Blume–Capel model on the rhombohedral lattice of chains, with J₁, J₂, J₃, h and D

The infinite rhombohedral lattice of chains consists of the integer points (x, y, z) with x − y ≡ z mod 3, with metric R² = 10x² + 10xy + 10y² + z². Each site has a spin S = 0 or ±1, and H = Σ J SᵢSⱼ + Σ D Sᵢ² − Σ h Sᵢ, counting each pair once, with couplings labelled by symmetry class.

class | R² | example | pairs per site
1 | 9 | (0,0,0) to (0,0,3) | 1
2 | 11 | (0,0,0) to (1,0,1) | 3
3 | 14 | (0,0,0) to (0,1,2) | 3

Bound the ground-state energy per site, E₀, for (J₁, J₂, J₃, h, D) = (3, −1, 2, 3, 1), (20, −14, 5, 22, 38) and (3, −1, 1, 8, 3).

With spatial averages M = ⟨S⟩, Q = ⟨S²⟩ and C = ⟨SᵢSⱼ⟩, the energy per site is E = J₁C₁ + 3J₂C₂ + 3J₃C₃ − hM + DQ. An inequality that holds in every state of a small cluster can be averaged over all the cluster's symmetry images. That makes it a linear constraint on these moments in any configuration, periodic or not. Below, a, b, c, … are the values on a cluster's sites, in order, and brackets give the classes of their pairs. Each step adds a constraint that the last optimum violates, and minimizes E again. The steps were picked from a wider search, with the final certificate known.

For (3, −1, 2, 3, 1), E = −3M + Q + 3C₁ − 3C₂ + 6C₃. Term by term, E ≥ −15 at the moments (M, Q, C₁, C₂, C₃) = (1, 0, −1, 1, −1).
On the site a (0,0,0), the integer N = a has ⟨N⟩ = M and ⟨N²⟩ = Q, so N(N−1) ≥ 0 gives L₁ = −M + Q ≥ 0. It was −1 at the last optimum; now linear programming gives E ≥ −14 at (1, 1, −1, 1, −1).
On (0,0,0), (0,1,2) [in class 3], (a+b)(a+b−1) ≥ 0 gives L₂ = −M + Q + C₃ ≥ 0. It was −1; now E ≥ −11 at (0, 1, −1, 1, −1).
On the triangle a (0,0,0), b (1,0,1), c (0,1,2) [ab, bc in class 2; ac in 3], −ab + ac − bc ≥ −1 in all 3³ states, so L₃ = 1 − 2C₂ + C₃ ≥ 0. It was −2; now E ≥ −8 at (0, 1, −1, 0, −1).
On (0,0,0), (1,0,1), (0,0,3) [ac in 1; ab in 2; bc in 3], ab + ac + bc ≥ −1 in all 3³ states, so L₄ = 1 + C₁ + C₂ + C₃ ≥ 0. It was −1; now E ≥ −7 at (2/3, 1, −1, 1/3, −1/3).
On the sites of L₂, −a − b + ab ≥ −1 in all 3² states, so L₅ = 1 − 2M + C₃ ≥ 0. It was −2/3; now E ≥ −19/3 at (1/3, 2/3, −1, 1/3, −1/3).
On the sites of L₄, −a − b − 2c + 2c² + ab + 2ac + 2bc ≥ −1 in all 3³ states, so L₆ = 1 − 4M + 2Q + 2C₁ + C₂ + 2C₃ ≥ 0. It was −4/3; now E ≥ −28/5 at (1/5, 1, −3/5, 1/5, −3/5).
The certificate is E + 28/5 = (27/10)L₃ + (9/5)L₄ + (3/10)L₅ + (3/5)L₆ + (1/5)(1 − Q), in which no term is negative. From above, a search of periodic cells suggests S = −1 where z ≡ 0, 1 mod 5; otherwise S = +1 (5-site cell). Per cell SᵢSⱼ sums to −3 over 5, 3 over 15 and −9 over 15 pairs, which matches the optimum, so E₀ = −28/5.
Relative to the ordering energy (a uniformly random configuration’s energy minus this one’s), 2/3 + 28/5 = 94/15, the gap went 150%, 134%, 86%, 38%, 22%, 12%, 0, and dropping one constraint reopens it to 86% (L₃), 26% (L₄), 1.1% (L₅) or 12% (L₆). For general couplings the multipliers are (2J₁ − 12J₂ + 6J₃ − h)/10 on L₃, (6J₂ + 12J₃ − J₁ − 2h)/5 on L₄, (12J₂ + 24J₃ + h − 12J₁)/10 on L₅, (3J₁ − 3J₂ − 6J₃ + h)/5 on L₆ and (6J₁ − 6J₂ − 12J₃ + 2h − 5D)/5 on (1 − Q). Varying D alone, the proof holds for D ≤ 6/5.

For (20, −14, 5, 22, 38), E = −22M + 38Q + 20C₁ − 42C₂ + 15C₃. With L₁ to L₆, E ≥ −47 at (0, 0, −1, 1, 1).
On (0,0,0), (0,0,3) [in class 1], (a+b)(a+b−1) ≥ 0 gives L₇ = −M + Q + C₁ ≥ 0. It was −1; now E ≥ −27 at (0, 0, 0, 1, 1).
On (0,0,0), (1,0,1) [in class 2], (a−b)(a−b−1) ≥ 0 gives L₈ = Q − C₂ ≥ 0. It was −1; now E ≥ −13 at (1/2, 1/2, 0, 1/2, 0).
On the sites of L₃, (a−b+c)(a−b+c−1) ≥ 0 gives L₉ = −M + 3Q − 4C₂ + 2C₃ ≥ 0. It was −1; now E ≥ −11 at (1, 1, 0, 1, 1).
On the parallelogram a (0,1,−1), b (0,0,0), c (0,1,2), d (0,0,3), add these lines, whose means follow the arrows:
  −(a + d) → −2M
  a² + b² + c² + d² → 4Q
  2(ac + bd) → 4C₁
  −2(ab + cd) → −4C₂
  −3bc → −3C₃
Over 3⁴ states the least sum is −1, so L₁₀ = 1 − 2M + 4Q + 4C₁ − 4C₂ − 3C₃ ≥ 0. It was −4; now E ≥ −161/19 at (−8/19, 10/19, −18/19, 6/19, −7/19).
On the sites of L₄, a² + c² − ab + 2ac − bc ≥ 0 in all 3³ states, so L₁₁ = 2Q + 2C₁ − C₂ − C₃ ≥ 0. It was −15/19; now E ≥ −53/7 at (1/7, 5/7, −4/7, 3/7, −1/7).
The certificate is E + 53/7 = (47/7)L₃ + (100/7)L₇ + 6L₉ + (6/7)L₁₀ + (8/7)L₁₁. Take S = −1 where z ≡ 0, 1 mod 7; S = 0 for 2, 6; otherwise S = +1 (7-site cell). Per cell SᵢSⱼ sums to −4 over 7, 9 over 21 and −3 over 21 pairs, which matches the optimum, so E₀ = −53/7.
Relative to the ordering energy, 76/3 + 53/7 = 691/21, the gap went 120%, 59%, 16%, 10%, 2.7%, 0, and dropping one constraint reopens it to 9.1% (L₃), 8.1% (L₇), 16% (L₉), 10% (L₁₀) or 2.7% (L₁₁). For general couplings the multipliers are (10J₁ − 12J₂ + 18J₃ − h − 9D)/14 on L₃, (13J₁ + 18J₂ + 36J₃ + 12h − 4D)/21 on L₇, (D − J₁)/3 on L₉, (3h − 2J₁ − 6J₂ − 12J₃ − D)/14 on L₁₀ and (10J₁ + 9J₂ + 18J₃ − 15h + 5D)/21 on L₁₁. Varying h alone, the proof holds for 18 ≤ h ≤ 118/5. Below 18 the structure is beaten by S = −1 where z ≡ 0, 1 mod 6; S = +1 for 3, 4; otherwise S = 0 (6-site cell), with moments (0, 2/3, −2/3, 1/3, −1/3).

For (3, −1, 1, 8, 3), E = −8M + 3Q + 3C₁ − 3C₂ + 3C₃. With L₁ to L₁₁, E ≥ −4 at (1/2, 5/6, −1/3, 1/2, 0).
On the sites of L₇, −a − b + ab ≥ −1 in all 3² states, so L₁₂ = 1 − 2M + C₁ ≥ 0. It was −1/3; now E ≥ −58/17 at (5/17, 13/17, −7/17, 5/17, −7/17).
On the tetrahedron a (0,0,0), b (1,0,1), c (0,1,2), d (0,0,3), add:
  −(a + d) → −2M
  a² + b² + c² + d² → 4Q
  −2(ab + cd) − 3bc → −7C₂
  2(ac + bd) → 4C₃
Over 3⁴ states the least sum is −1, so L₁₃ = 1 − 2M + 4Q − 7C₂ + 4C₃ ≥ 0. It was −4/17; now E ≥ −27/8 at (3/8, 5/8, −1/4, 1/4, −1/4).
On the sites of L₁₃, add:
  −(b + c) − 4(a + d) → −10M
  2(a² + d²) → 4Q
  4ad → 4C₁
  −bc → −C₂
  2(ac + bd) → 4C₃
Over 3⁴ states the least sum is −3, so L₁₄ = 3 − 10M + 4Q + 4C₁ − C₂ + 4C₃ ≥ 0. It was −1/2; now E ≥ −29/9 at (4/9, 2/3, −1/9, 1/3, −1/9).
On a (0,1,−1), b (0,0,0), c (1,0,1), d (0,1,2), e (0,0,3), add:
  −3(a + b + c + d + e) → −15M
  a² + b² + c² + d² + e² → 5Q
  2(ad + be) → 4C₁
  2(ac + bd + ce) → 6C₃
Over 3⁵ states the least sum is −4, so L₁₅ = 4 − 15M + 5Q + 4C₁ + 6C₃ ≥ 0. It was −4/9; now E ≥ −19/6 at (1/3, 2/3, −1/3, 1/3, −1/6).
The certificate is E + 19/6 = (1/6)L₇ + (11/6)L₁₂ + (5/12)L₁₃ + (1/12)L₁₄ + (1/6)L₁₅. Take S = −1 where z ≡ 0 mod 6; S = 0 for 1, 5; otherwise S = +1 (6-site cell). Per cell SᵢSⱼ sums to −2 over 6, 6 over 18 and −3 over 18 pairs, which matches the optimum, so E₀ = −19/6.
Relative to the ordering energy, 2 + 19/6 = 31/6, the gap went 16%, 4.7%, 4.0%, 1.1%, 0, and dropping one constraint reopens it to 12% (L₁₂), 1.2% (L₁₃), 0.32% (L₁₄) or 1.1% (L₁₅). Dropping just L₇ costs nothing. The simpler choice of S = 0 where z ≡ 0, 1 mod 5; otherwise S = +1 (5-site cell) has moments (3/5, 3/5, 1/5, 2/5, 1/5), so the certificate's nonzero terms are L₇ = 1/5, L₁₃ = 1/5 and L₁₄ = 3/5, and it lies (1/6)·(1/5) + (5/12)·(1/5) + (1/12)·(3/5) = 1/6 above the lower bound.

The searches whose results were kept took 1 s.